BeB⁸⁺ at a bond length of 1.5, 5gδ state: a lower bound for an excited state, by cutting at its nodes

An electron moves around two fixed nuclei on the z axis: A, of charge 5, at z = −0.75, and B, of charge 4, at z = 0.75. The boron nucleus is A, not B. The electron's distances are a from A and b from B. In atomic units, without the constant Coulomb energy between A and B,
  H = −∇²/2 + V, with V = −5/a − 4/b.
Use the prolate spheroidal coordinates λ = 2(a + b)/3 and μ = 2(a − b)/3, and let p = λ² − μ², so that λ ≥ 1, −1 ≤ μ ≤ 1 and V = 4μ/(3p) − 12λ/p. The eigenfunctions with angular momentum 2 about the axis can be taken to be (x + iy)² times a function of λ times a function of μ. E is the energy of the one with no nodes in λ and two nodes in μ, named here by its united-atom limit. Numerically, E ≈ −1.64816 (computed). The task is to prove E ≥ −1.65 without a basis set.

With the factor (x + iy)² taken out, 1.125p(H + 1.65) acts as the sum of
  L = −(λ² − 1)∂²/∂λ² − 6λ∂/∂λ + 1.85625λ² − 13.5λ and
  M = −(1 − μ²)∂²/∂μ² + 6μ∂/∂μ + 1.5μ − 1.85625μ².
Let F be L's eigenvalue with no nodes, and G be M's with two nodes. If −1.65 is replaced by a higher energy, F + G falls, because p > 0, and it vanishes at E. So the claim is that F + G ≥ 0. Numerically F ≈ −13.2337 and G ≈ 13.2588, so the two lower bounds can afford to lose 0.0251 between them.

To bound an eigenvalue with n nodes, cut the range at any n points. Vanishing there is n conditions, so by the min–max principle the eigenvalue is at least the lowest of the pieces' own lowest eigenvalues, for functions that vanish at the cuts. Nothing is lost if the cuts are at the true nodes. By Barta's inequality, a piece's lowest eigenvalue is at least the infimum of w = Lφ/φ, or Mφ/φ, for any smooth φ that is positive inside it. Take φ to be exp(−S) times a factor that vanishes at the cuts, with separate coefficients in S on each piece. Each round works on one variable, and first tries moving its cuts, if any are free to move. If there are none, or that wins back too little of the loss, it adds a term instead. The terms to try are drawn at random from a short list, with some constants sized from the computed mean of λ. They are judged by the total over the pieces, since moving the cuts can share out a gain. Optimized values are only computed. The losses come from the printed numbers, as does the final percentage, which is rounded up.

λ needs no cut.
On λ ≥ 1, with φ = exp(−αλ),
  w = −α²(λ² − 1) + (6α − 13.5)λ + 1.85625λ².
The best choice is α ≈ 0.863, for which inf w ≈ −14.83.

First cut μ at the nodes of the united atom's spherical harmonic, μ = −0.38 and 0.38. With only μ in S, some piece has no bound (computed), so include μ² too.
On −1 ≤ μ ≤ −0.38, with φ = (−0.38 − μ) exp(−αμ − βμ²),
  w = 2β(1 − μ²) + (1.5 − 6α)μ − (12β + 1.85625)μ² − 2α(1 − μ²)/(−0.38 − μ) − 6μ/(−0.38 − μ) − 4βμ(1 − μ²)/(−0.38 − μ) − (1 − μ²)(α + 2βμ)².
The best choice is α ≈ 1.34 and β ≈ 0.207, for which inf w ≈ 11.86.
On −0.38 ≤ μ ≤ 0.38, with φ = (0.38 + μ)(0.38 − μ) exp(−αμ − βμ²),
  w = 2β(1 − μ²) + (1.5 − 6α)μ − (12β + 1.85625)μ² − (14μ² − 2)/((0.38 + μ)(0.38 − μ)) − 4αμ(1 − μ²)/((0.38 + μ)(0.38 − μ)) − 8βμ²(1 − μ²)/((0.38 + μ)(0.38 − μ)) − (1 − μ²)(α + 2βμ)².
The best choice is α ≈ 0.035 and β ≈ −0.068, for which inf w ≈ 13.70.
On 0.38 ≤ μ ≤ 1, with φ = (μ − 0.38) exp(−αμ − βμ²),
  w = 2β(1 − μ²) + (1.5 − 6α)μ − (12β + 1.85625)μ² + 2α(1 − μ²)/(μ − 0.38) + 6μ/(μ − 0.38) + 4βμ(1 − μ²)/(μ − 0.38) − (1 − μ²)(α + 2βμ)².
The best choice is α ≈ −1.35 and β ≈ 0.281, for which inf w ≈ 14.03.

Round 1. The bounds lose 1.6 on F and 1.4 on G, so work on F. The best S is about 0.86λ, for which w is −7.7, −11.8, −14.8, 10.5 and 199.8 at λ = 1.2, 2.1, 3.9, 8.5 and 17.6. Try another term in S:
  term | inf w
  λ² | not tried, as it would send w to −∞ for large λ
  1/(5 + λ) | −13.551
  ln(λ) | −13.367
  1/λ | −14.155
  1/(1 + λ) | −13.461
Keep ln(λ), so that S = αλ + β ln(λ).

Round 2. The bounds lose 0.13 on F and 1.4 on G, so work on G. The lowest piece is −1 ≤ μ ≤ −0.38. A piece's level rises as it shrinks, so adjust the cuts numerically, towards equal bounds. Rounded, the new cuts are at μ = −0.4183 and 0.3536, and inf w on the pieces is 13.181, 13.182 and 13.181.

Round 3. The bounds lose 0.13 on F and 0.078 on G, so work on F. The best S is about 1.293λ − 1.58 ln(λ), for which w is −13.21, −13.13, −13.37, −9.95 and 19.02 at λ = 1.2, 2.1, 3.9, 8.5 and 17.6. Try another term in S:
  term | inf w
  ln(1 + λ) | −13.2422
  1/(5 + λ) | −13.2441
  1/(1 + λ) | −13.3331
  λ³ | not tried, as it would send w to −∞ for large λ
Keep ln(1 + λ), so that S = αλ + β ln(λ) + γ ln(1 + λ).

Round 4. The bounds lose 0.0085 on F and 0.078 on G, so work on G. An attempt to move the cuts gains little. The piece whose bound is furthest below its own computed level is 0.3536 ≤ μ ≤ 1, where the best S is about −1.1893μ + 0.24μ², for which w is 19.803, 13.368, 13.198, 13.278 and 13.241 at μ = 0.39, 0.53, 0.68, 0.82 and 0.95. Try another term in S:
  term | inf w on each piece
  μ⁶ | 13.258, 13.185, 13.266
  1/(2 − μ) | 13.275, 13.184, 13.271
  ln(2 − μ) | 13.274, 13.184, 13.274
  μ³ | 13.270, 13.184, 13.282
Keep μ³, which has the highest total, so that S = αμ + βμ² + γμ³.

Round 5. The bounds lose 0.0085 on F and 0.075 on G, so work on G. The lowest piece is −0.4183 ≤ μ ≤ 0.3536. A piece's level rises as it shrinks, so adjust the cuts numerically, towards equal bounds. Rounded, the new cuts are at μ = −0.4178 and 0.3526, and inf w on the pieces is 13.2516, 13.2509 and 13.2513.

The bounds are now about −13.2422 and 13.2509, whose sum is safely positive. So it is enough to prove F ≥ −13.247 and G ≥ 13.247. On each piece, try subsets of the terms, and keep the fewest that leave room for rounding. Round their coefficients one at a time, optimizing the rest again. With these rounded coefficients, each piece's inequality is one for a polynomial on an interval, and is proved by Bernstein subdivision:
  λ ≥ 1: φ = exp(−S) with S = 1.362λ − 1.279 ln(λ) − 0.7 ln(1 + λ) gives w ≥ −13.247
  −1 ≤ μ ≤ −0.4178: φ = (−0.4178 − μ) exp(−S) with S = 2.133μ + 0.94μ² + 0.27μ³ gives w ≥ 13.247
  −0.4178 ≤ μ ≤ 0.3526: φ = (0.3526 − μ)(0.4178 + μ) exp(−S) with S = 0.15μ − 0.0854μ² gives w ≥ 13.247
  0.3526 ≤ μ ≤ 1: φ = (μ − 0.3526) exp(−S) with S = −1.67μ + 0.84μ² − 0.25μ³ gives w ≥ 13.247
Hence F + G ≥ 0, and E ≥ −1.65, which is within 0.12% of the computed E.